Anisotropic chiral two-photon Rabi model with a Stark term: which of two sectors lies lower

A doublet (σz = ±1, σ₊ = σ₋† = |↑⟩⟨↓|) couples to untruncated oscillators a and b. In units of a's quantum,
H = a†a + b†b + 1.5σz + 0.5σz a†a + 0.1(a²σ₊ + a†²σ₋) + 0.6(b†²σ₊ + b²σ₋).
E₁ is the lowest energy among the states that H connects to |0,0,↑⟩ (no quanta in a, none in b), and E₂ the same for |0,1,↑⟩. Enclose E₂ − E₁.

Bounds are rounded outwards (lower ones down, upper ones up), and pivots are rounded down. Gaps come from the printed numbers.

First sector. b²σ₋ annihilates |0,0,↑⟩, and a†²σ₋ and b†²σ₊ alternately generate |0,0,↑⟩, |2,0,↓⟩, |2,2,↑⟩, |4,2,↓⟩, |4,4,↑⟩, …. In this chain d(n) = ⟨n|H|n⟩ and β(n) = ⟨n−1|H|n⟩², counting sites from 0.
|2j,2j,↑⟩: d(2j) = 2j + 2j + 1.5 + 0.5(2j) = 5j + 1.5, β(2j) = 0.36(2j)(2j−1).
|2j+2,2j,↓⟩: d(2j+1) = (2j+2) + 2j − 1.5 − 0.5(2j+2) = 3j − 0.5, β(2j+1) = 0.01(2j+2)(2j+1).
Thus d = 1.5, −0.5, 6.5, 2.5, 11.5, 5.5, 16.5, 8.5, … and β = 0, 0.02, 0.72, 0.12, 4.32, 0.3, 10.8, 0.56, ….

Second sector. b²σ₋ annihilates |0,1,↑⟩, and a†²σ₋ and b†²σ₊ alternately generate |0,1,↑⟩, |2,1,↓⟩, |2,3,↑⟩, |4,3,↓⟩, |4,5,↑⟩, ….
|2j,2j+1,↑⟩: d(2j) = 2j + (2j+1) + 1.5 + 0.5(2j) = 5j + 2.5, β(2j) = 0.36(2j+1)(2j).
|2j+2,2j+1,↓⟩: d(2j+1) = (2j+2) + (2j+1) − 1.5 − 0.5(2j+2) = 3j + 0.5, β(2j+1) = 0.01(2j+2)(2j+1).
Thus d = 2.5, 0.5, 7.5, 3.5, 12.5, 6.5, 17.5, 9.5, … and β = 0, 0.02, 2.16, 0.12, 7.2, 0.3, 15.12, 0.56, ….

In the first sector, ψ = (3, −50, 6, −1) has Σψ² = 2546 and Σdψ² = 13.5 − 1250 + 234 + 2.5 = −1000, and the links subtract 2(150√0.02 + 300√0.72 + 6√0.12) ≥ 555.7, so ⟨H⟩ ≤ (−1000 − 555.7)/2546 ≤ −0.611. For any weight q > 0, a link can lower the energy by at most qψ(n)² + (β/q)ψ(n−1)², by a completed square. So H ≥ diag R, with R(n) = d(n) − q(n) − β(n+1)/q(n+1) and q(0) = 0. In the second sector, q(2j) = 2(2j+1) and q(2j+1) = 0.625(2j+2) give, for n ≥ 1,
R(2j) = 5j + 2.5 − 2(2j+1) − 0.016(2j+1) = 0.968j + 0.484,
R(2j+1) = 3j + 0.5 − 0.625(2j+2) − 0.18(2j+2) = 1.39j − 1.11.
Beyond site 3, R(n) ≥ R(5) = 1.67 ≥ x = 0.193, so there the pivots of H − x, eliminated inwards by p(n) = d(n) − x − β(n+1)/p(n+1), are at least q(n). From q(4) = 10, rounding down:
p(3): 3.307 − 7.2/10 → 2.587
p(2): 7.307 − 0.12/2.587 → 7.26
p(1): 0.307 − 2.16/7.26 → 0.009
p(0): 2.307 − 0.02/0.009 → 0.084
All are positive, so E₂ ≥ 0.193 > −0.611 ≥ E₁.

Conversely, for E₂, ψ = (1, −20, 4) has Σψ² = 417 and Σdψ² = 2.5 + 200 + 120 = 322.5, and the links subtract 2(20√0.02 + 80√2.16) ≥ 240.8, so ⟨H⟩ ≤ (322.5 − 240.8)/417 ≤ 0.196. For E₁, q(2j) = 2(2j) and q(2j+1) = 0.625(2j+2) give
R(2j) = 5j + 1.5 − 2(2j) − 0.016(2j+1) = 0.968j + 1.484,
R(2j+1) = 3j − 0.5 − 0.625(2j+2) − 0.18(2j+1) = 1.39j − 1.93.
Beyond site 3, R(n) ≥ R(5) = 0.85 ≥ x = −0.612, and from q(4) = 8:
p(3): 3.112 − 4.32/8 → 2.572
p(2): 7.112 − 0.12/2.572 → 7.065
p(1): 0.112 − 0.72/7.065 → 0.01
p(0): 2.112 − 0.02/0.01 → 0.112
Hence 0.804 ≤ E₂ − E₁ ≤ 0.196 + 0.612 = 0.808.

With more digits, and the two gaps' sum relative to the splitting of about 0.805:
last site kept | E₁ | E₂ | both gaps/splitting | decided | time
1 | [−0.69, −0.50] | [0.13, 0.50] | 0.70 | yes | 6 ms
2 | [−0.61141, −0.61073] | [0.1937, 0.1957] | 0.0033 | yes | 7 ms
3 | [−0.61139, −0.61127] | [0.19379, 0.19420] | 6.6e-4 | yes | 7 ms
4 | [−0.61134391, −0.61134337] | [0.1938866, 0.1938891] | 3.8e-6 | yes | 7 ms
So 0.8052299 ≤ E₂ − E₁ ≤ 0.8052331 from the last row, against 1 without the coupling. The last row's upper states have ⟨a†a⟩ ≈ 1.99, ⟨b†b⟩ ≈ 0.0288 and ⟨σz⟩ ≈ −0.963, against ⟨a†a⟩ ≈ 1.99, ⟨b†b⟩ ≈ 1.08 and ⟨σz⟩ ≈ −0.914 (uncertified).

With the couplings scaled by λ:
λ | E₂ − E₁
0.25 | [0.987, 0.988]
0.5 | [0.949, 0.950]
0.75 | [0.887, 0.888]
1 | [0.805, 0.806]
1.25 | [0.703, 0.704]
1.5 | [0.586, 0.587]
2 | [0.309, 0.310]